Three protons and four neutrons in the 0g9/2 shell with a Gaussian force: bounds on the lowest I = 15/2, T = 1/2 level

Three protons and four neutrons occupy one j = 9/2 orbit, a finite basis of 20 states, as in the simplest model of ⁸⁷Tc on a ⁸⁰Zr core. In MeV,
H = −2 n₀ − 0.77 n₁ − 0.64 n₂ − 0.81 n₃ − 0.18 n₄ − 0.76 n₅ + 0.02 n₆ − 1.01 n₇ + 0.17 n₈ − 2.84 n₉,
where n_J counts the pairs of angular momentum J = 0, …, 9 (isospin 1 for even J, 0 for odd). The pair energies come, scaled and rounded, from an attraction ∝ exp(−r²/μ²) in even partial waves, and a repulsion half as strong in odd ones, with μ = 1 in units of the oscillator length. Bound E, the lowest of the 71 levels with total spin I = 15/2 and isospin T = 1/2.

Bounds are rounded outwards (lower ones down, upper ones up), and the certificate's collected terms down. Gaps and percentages come from the printed numbers.

⟨H⟩ depends only on the mean n_J ≥ 0, so minimizing it under any conditions that every state obeys bounds E from below. There are 7·6/2 = 21 pairs, so E ≥ 21·(−2.84) = −59.64. Written as a sum over pairs, T² fixes Y = n₀ + n₂ + n₄ + n₆ + n₈ at T(T + 1)/2 + 3·7·5/8 = 27/2. Likewise I² fixes X = 2 n₁ + 6 n₂ + 12 n₃ + 20 n₄ + 30 n₅ + 42 n₆ + 56 n₇ + 72 n₈ + 90 n₉ at I(I + 1) + 7·5·j(j + 1) = 255/4 + 3465/4 = 930. These sum rules give −40.62, at n₀ = 239/24, n₈ = 85/24 and n₉ = 15/2.

The square of the rank-k multipole operator (k = 2, …, 9) can't be negative. Recoupled into pairs, it is G_k = 7 + 2 Σ R_k(J) n_J ≥ 0, with R_k(J) = −10(−1)^J{9/2 9/2 J; 9/2 9/2 k} (a 6j symbol). The isovector one (k ≥ 1) is G′_k = 21 + 2 (Σ_(J even) − 3 Σ_(J odd)) R_k(J) n_J ≥ 0. The SO(5) quasi-spin Casimir gives n₀ = [(7 − v)(19 − v)/4 + t(t + 1) − 3/4]/10 at seniority v and reduced isospin t. State counting allows (v, t) = (3, 3/2), (3, 1/2), (5, 3/2), (5, 1/2) and (7, 1/2), with n₀ = 19/10, 8/5, 1, 7/10 and 0, so n₀ ≤ 19/10.

Of these 18 inequalities the minimum violates eight. Each step imposes the violated one that raises the bound most. Only the closest runners-up are named, and bounds come from the unrounded minima.
1. G₉ = 7 − (92378 n₀ − 75582 n₁ + 50388 n₂ − 27132 n₃ + 11628 n₄ − 3876 n₅ + 969 n₆ − 171 n₇ + 19 n₈ − n₉)/46189 is −12.9 there. Imposing G₉ ≥ 0 gives E ≥ −27.54, at n₀ ≈ 2.2387, n₄ ≈ 9.9079, n₆ ≈ 1.3534 and n₉ = 15/2. In its place, G′₁ (which was −33) would give −29.82, n₀ ≤ 19/10 would give −30.25 and G′₃ (which was −16) would give −33.58.
2. G′₁ = 21 − (198 n₀ − 570 n₁ + 174 n₂ − 450 n₃ + 118 n₄ − 234 n₅ + 30 n₆ + 78 n₇ − 90 n₈ + 486 n₉)/99 is −32.5 there. Imposing G′₁ ≥ 0 gives E ≥ −26.49, at n₀ ≈ 5.32, n₁ ≈ 2.29, n₆ ≈ 4.42, n₈ ≈ 3.76 and n₉ ≈ 5.21. In its place, G₇ (which was −3.3) would give −26.91, n₀ ≤ 19/10 would give −27.23 and G′₂ (which was −0.080) would give −27.53.
3. Imposing n₀ ≤ 19/10 gives E ≥ −23.05, at n₀ = 19/10, n₁ ≈ 2.286, n₂ ≈ 5.743, n₈ ≈ 5.857 and n₉ ≈ 5.214. In its place, G₅ (which was −7.9) would give −24.16.
4. G₃ = 7 − (6006 n₀ + 4550 n₁ + 2093 n₂ − 555 n₃ − 2429 n₄ − 2709 n₅ − 1120 n₆ + 1568 n₇ + 2940 n₈ − 1764 n₉)/3003 is −6.94 there. Imposing G₃ ≥ 0 gives E ≥ −21.97, at n₀ = 19/10, n₁ ≈ 0.199, n₂ ≈ 4.44, n₃ ≈ 2.35, n₆ ≈ 2.86, n₈ ≈ 4.30 and n₉ ≈ 4.95. In its place, G′₉ (which was −0.29) would give −23.03.
Now all 18 hold. For a certificate, subtract the conditions with rounded multipliers, collect terms, and give all 21 pairs the lowest coefficient:
H ≥ H − 0.04563 G₉ − 0.2396 G′₁ − 1.036 (19/10 − n₀) − 0.1606 G₃ − 1.913 (Y − 27/2) − 0.002526 (X − 930)
≥ 19.7310 − 1.9854 n₀ − 1.9860 n₁ − 1.9854 n₂ − 1.9859 n₃ − 1.9764 n₄ − 1.5509 n₅ − 1.9855 n₆ − 0.8790 n₇ − 1.9855 n₈ − 1.9855 n₉
≥ 19.7310 − 21·1.9860 ≥ −21.98. The unrounded certificate, which isn't printed, proves the stronger −21.97.
Leaving out one group at a time, the linear program falls to −26.91 without the G′_k, to −23.08 without seniority and to −23.03 without the odd-rank G_k, and can spare the even-rank G_k.

Trial states in this sector bound E from above. One of greatest G₂, with n_J ≈ 0.65, 0.75, 3.51, 1.20, 3.02, 0.80, 1.62, 0.74, 4.70, 4.00, gives E ≤ −17.53. The best I = 15/2, T = 1/2 vector in 815 determinants (80 ms), with n_J ≈ 0.83, 0.68, 3.23, 1.19, 3.06, 0.85, 1.79, 0.79, 4.58, 3.99, gives E ≤ −17.71. The best vector's excess of 4.27 MeV over −21.98 comes from the certificate's terms (multiplier times value in the unrounded state), led by 0.2396·4.82 for G′₁ (27%), 1.036·1.07 for (19/10 − n₀) (26%), 1.107·0.790 for n₇ (20%), 0.1606·3.62 for G₃ (14%) and 0.4351·0.846 for n₅ (9%).

For O of the form a†a†a† (T1) or a†a†a (T2), the three-body terms of O†O + OO† ≥ 0 cancel, which leaves 49 matrix conditions on the n_J, of size ≤ 10. Step 4 violates 18, above all T2 at rank 15/2 and isospin 1/2. That one implies −34 n₀ + 105 n₁ − 51 n₂ + 25 n₃ + 53 n₄ + 24 n₅ + 4 n₆ + 32 n₇ + 2 n₈ + 11 n₉ ≥ 0, where step 4 has −137, and this cut alone gives −21.95. With all 49, a minimum (uncertified) has n_J ≈ 1.90, 0.77, 2.73, 1.14, 2.89, 0.64, 1.03, 0.66, 4.94, 4.28.
conditions | E ≥ | gap | time
sum rules | −40.62 | 462% | <1 ms
linear program | −21.97 | 86% | 2 ms
+ T1 | −21.96 | 86% | 30 ms
+ T2 | −20.04 | 47% | 70 ms
Gaps to the upper bound are shares of the 4.96 MeV of binding below −12.75, the mean energy of all T = 1/2 states. So −20.04 ≤ E ≤ −17.71 MeV, with the lower bound from the T2 row, whose own certificate isn't printed.

Nearby spins have these numbers of levels, two lower bounds and upper bound.
I | levels | linear program | + T1, T2 | E ≤
7/2 | 55 | −22.09 | −20.30 | −19.02
9/2 | 65 | −22.90 | −20.53 | −19.09
11/2 | 69 | −22.04 | −20.21 | −18.38
13/2 | 71 | −22.01 | −20.13 | −18.35
15/2 | 71 | −21.97 | −20.04 | −17.71
17/2 | 67 | −21.93 | −19.94 | −17.75
19/2 | 61 | −21.56 | −19.51 | −17.64
21/2 | 56 | −21.81 | −19.69 | −17.59
The lowest T = 1/2 level lies at or below −19.09. Run on all 23 possible spins, listed or not, the linear program leaves I ≤ 37/2 for it, the least bound among the rest being −18.69 at I = 39/2. Adding T1 and T2 leaves I ≤ 25/2, the least bound among the rest being −18.69 at I = 39/2, where only the linear program was run.